Testing the correlations of four spins 3/2

Let Cᵢⱼ = 4⟨Sᵢ·Sⱼ⟩, with ħ = 1. Does any state have these values?
  (a) C₁₂ = −6.6, C₁₃ = −3.6, C₁₄ = −2.4, C₂₃ = −2.4, C₂₄ = −3.6, C₃₄ = −6.6
  (b) C₁₂ = −11.9, C₁₃ = 0, C₁₄ = −7.9, C₂₃ = −9.4, C₂₄ = 0.9, C₃₄ = −10.9
  (c) C₁₂ = 3.6, C₁₃ = −6.6, C₁₄ = −7.2, C₂₃ = −9.6, C₂₄ = −5.4, C₃₄ = 3.6
  (d) C₁₂ = −9, C₁₃ = −6.5, C₁₄ = 0, C₂₃ = 0, C₂₄ = −6, C₃₄ = −9

(a) Each lies in a pair's range, [−15, 9]. The total spin S of a group fixes Σ Sᵢ·Sⱼ over its pairs at [S(S+1) − Σ s(s+1)]/2, and two groups with largest spins a ≥ b have a scalar product of at least −b(a + 1). So sums of C have floors, which the tables test on each group of sites.

For three sites, the sum over all pairs is at least 4·(3/4 − 3·(15/4))/2, at S = 1/2. The sum from each site in turn to the rest, such as C₁₂ + C₁₃, is at least 4·(−3/2)·4.
sites | all pairs ≥ −21 | each site with the rest ≥ −24
1 2 3 | −12.6 | −10.2, −9, −6
1 2 4 | −12.6 | −9, −10.2, −6
1 3 4 | −12.6 | −6, −10.2, −9
2 3 4 | −12.6 | −6, −9, −10.2

For four sites, the sum over all pairs is at least 4·(0 − 4·(15/4))/2, at S = 0. The sum from each site in turn to the rest, such as C₁₂ + C₁₃ + C₁₄, is at least 4·(−3/2)·(11/2). The three ways of splitting them into two pairs give sums such as C₁₃ + C₁₄ + C₂₃ + C₂₄, of at least 4·(−3)·4.
sites | all pairs ≥ −30 | each site with the rest ≥ −33 | two against two ≥ −48
1 2 3 4 | −25.2 | −12.6, −12.6, −12.6, −12.6 | −12, −18, −20.4

All pass, which alone proves nothing. They belong to the mixture of 40% (1,4)(2,3), 40% ↑₁↓₂↓₃↑₄ and 20% (1,2)(3,4), where (i,j) is a singlet and an arrow a fully polarized spin.

(b) Each lies in a pair's range, [−15, 9].

sites | all pairs ≥ −21 | each site with the rest ≥ −24
1 2 3 | −21.3 | −11.9, −21.3, −9.4
1 2 4 | −18.9 | −19.8, −11, −7
1 3 4 | −18.8 | −7.9, −10.9, −18.8
2 3 4 | −19.4 | −8.5, −20.3, −10

So no state has them: C₁₂ + C₁₃ + C₂₃ = −11.9 − 9.4 = −21.3 is 1.4% beyond its floor.

(c) Each lies in a pair's range, [−15, 9].

sites | all pairs ≥ −21 | each site with the rest ≥ −24
1 2 3 | −12.6 | −3, −6, −16.2
1 2 4 | −9 | −3.6, −1.8, −12.6
1 3 4 | −10.2 | −13.8, −3, −3.6
2 3 4 | −11.4 | −15, −6, −1.8

For four sites, the sum over all pairs is at least 4·(0 − 4·(15/4))/2, at S = 0. The sum from each site in turn to the rest, such as C₁₂ + C₁₃ + C₁₄, is at least 4·(−3/2)·(11/2). The three ways of splitting them into two pairs give sums such as C₁₃ + C₁₄ + C₂₃ + C₂₄, of at least 4·(−3)·4.
sites | all pairs ≥ −30 | each site with the rest ≥ −33 | two against two ≥ −48
1 2 3 4 | −21.6 | −10.2, −11.4, −12.6, −9 | −28.8, −9.6, −4.8

All pass. They belong to the mixture of 40% ↑₁↑₂↓₃↓₄, 40% (2,3)↑₁↓₄ and 20% (1,3)↑₂↓₄.

(d) Each lies in a pair's range, [−15, 9].

sites | all pairs ≥ −21 | each site with the rest ≥ −24
1 2 3 | −15.5 | −15.5, −9, −6.5
1 2 4 | −15 | −9, −15, −6
1 3 4 | −15.5 | −6.5, −15.5, −9
2 3 4 | −15 | −6, −9, −15

sites | all pairs ≥ −30 | each site with the rest ≥ −33 | two against two ≥ −48
1 2 3 4 | −30.5 | −15.5, −15, −15.5, −15 | −12.5, −18, −30.5

So no state has them: C₁₂ + C₁₃ + C₁₄ + C₂₃ + C₂₄ + C₃₄ = −9 − 6.5 − 6 − 9 = −30.5 is 1.7% beyond its floor.